Two bosons and an impurity in a one-dimensional trap

Two identical bosons A of mass 4 and an atom B of mass 3 move on a continuous line, each in a harmonic trap with ħ = ω = 1. Pairs repel by gδ(x − x′), with g(AA) = 5 and g(AB) = 10. E is the third level of odd parity of the internal motion, without the centre of mass's ½.

Bounds are rounded outwards (lower ones down, upper ones up). Gaps come from the printed numbers.

In mass-scaled coordinates this is a plane oscillator, where a pair of reduced mass μ makes a δ line of strength γ = g√μ: 5√2 = 7.0711 for AA and 10√(12/7) = 13.093 for AB. Each ordering fills a wedge of angle φ, with cos²φ = 2 × (12/7)/4² = 3/14 (62.425°) for AAB and cos²φ = (12/7) × (12/7)/3² = 16/49 (55.150°) for ABA. Free levels are 2, 4, 4, 6, 6, 6, 8, 8, …, and hard cores on all three pairs give 1 + 360°/62.425° in AAB, so 4 ≤ E ≤ 6.767.

In the free states with (3, 0) and (1, 2) quanta along and across AA, √π V = 7.0711 × [[1, 0], [0, 1/2]] + 2 × 13.093 × [[0.2083, −0.1354], [−0.1354, 0.5942]] ≈ [[12.526, −3.546], [−3.546, 19.095]], with eigenvalues 10.977 and 20.644, so first order estimates 4 + 20.644/√π = 15.647, beyond even the hard-core value.

Weinstein weakens each line by letting it act on only n Hermite modes. With G their free resolvent, each negative eigenvalue of 1/γ + G(ε) is a level lifted above ε. Take ε = 4.9 and the mode x exp(−x²/2), which leaves 3.4 for the motion across. On one line G = Γ(−1.45)/2Γ(−0.95) = −0.06043. Between lines whose directions differ by θ, √π G = Σⱼ C(2j, j) 4⁻ʲ cos²ʲ⁻¹θ (cos²θ − 2j sin²θ)/(2j + 2 − ε):
AA and AB, θ = 62.425°: √(3/14) × [−1/2.9 + (19/28)/0.9 − (369/1568)/1.1 − (405/6272)/3.1 − 0.0163/5.1 + …], so the whole series gives G = 0.04453
AB and the other AB, θ = 180° − 55.150°: −√(16/49) × [−1/2.9 + (25/49)/0.9 − (696/2401)/1.1 − (2080/16807)/3.1 − 0.0482/5.1 + …], so G = 0.03042.
On AA and the normalized sum of the AB modes (whose coupling to AA gains √2), 1/γ + G = [[0.14142 − 0.06043, 0.06297], [0.06297, 0.07638 − 0.06043 + 0.03042]], with eigenvalues −0.0016 and 0.129. Of three free levels under 4.9, two can stay, so E ≥ 4.9. At 4.95, [[0.112, 0.047], [0.047, 0.089]] lifts zero of three, too few.

Rayleigh–Ritz with polynomials in each wedge's polar coordinates gives upper bounds. Gaps are relative to the shift from 4, about 2.35.
n | trial functions | lower | upper | gap | time
1 | hard cores | 4.90 | 6.77 | 80% | 80 ms
2 | hard cores | 6.14 | 6.77 | 27% | 90 ms
4 | 40 | 6.354 | 6.368 | 0.60% | 0.11 s
8 | 84 | 6.3543668 | 6.3543702 | 0.00014% | 0.15 s
16 | 180 | 6.35436802 | 6.35436815 | 5.5×10⁻⁶% | 0.26 s
So 6.35436802 ≤ E ≤ 6.35436815. Eight modes give 5.242 without AA (whose trial ⟨V⟩ is 0.269) and 4.850 without AB (whose trial ⟨V⟩ is 0.116).

The same methods enclose the other low levels of this symmetry.
level | free | bounds (lower at n = 8) | all cores hard
lowest | 2 | [3.580281, 3.580377] | 1 + 180°/62.425° ≈ 3.883 in AAB
second | 4 | [5.52446, 5.52490] | 3 + 180°/62.425° ≈ 5.883 in AAB
fourth | 6 | [7.329271, 7.329274] | 1 + 360°/55.150° ≈ 7.528 in ABA
fifth | 6 | [7.4773, 7.4787] | 5 + 180°/62.425° ≈ 7.883 in AAB
sixth | 6 | [8.311784, 8.311795] | 3 + 360°/62.425° ≈ 8.767 in AAB

Scaling all couplings:
g(AA), g(AB) | lower at n = 16 | upper
0.5, 1 | 4.8711520 | 4.8711521
2.5, 5 | 6.0089503 | 6.0089506
10, 20 | 6.5554435 | 6.5554437
50, 100 | 6.7244376 | 6.7244378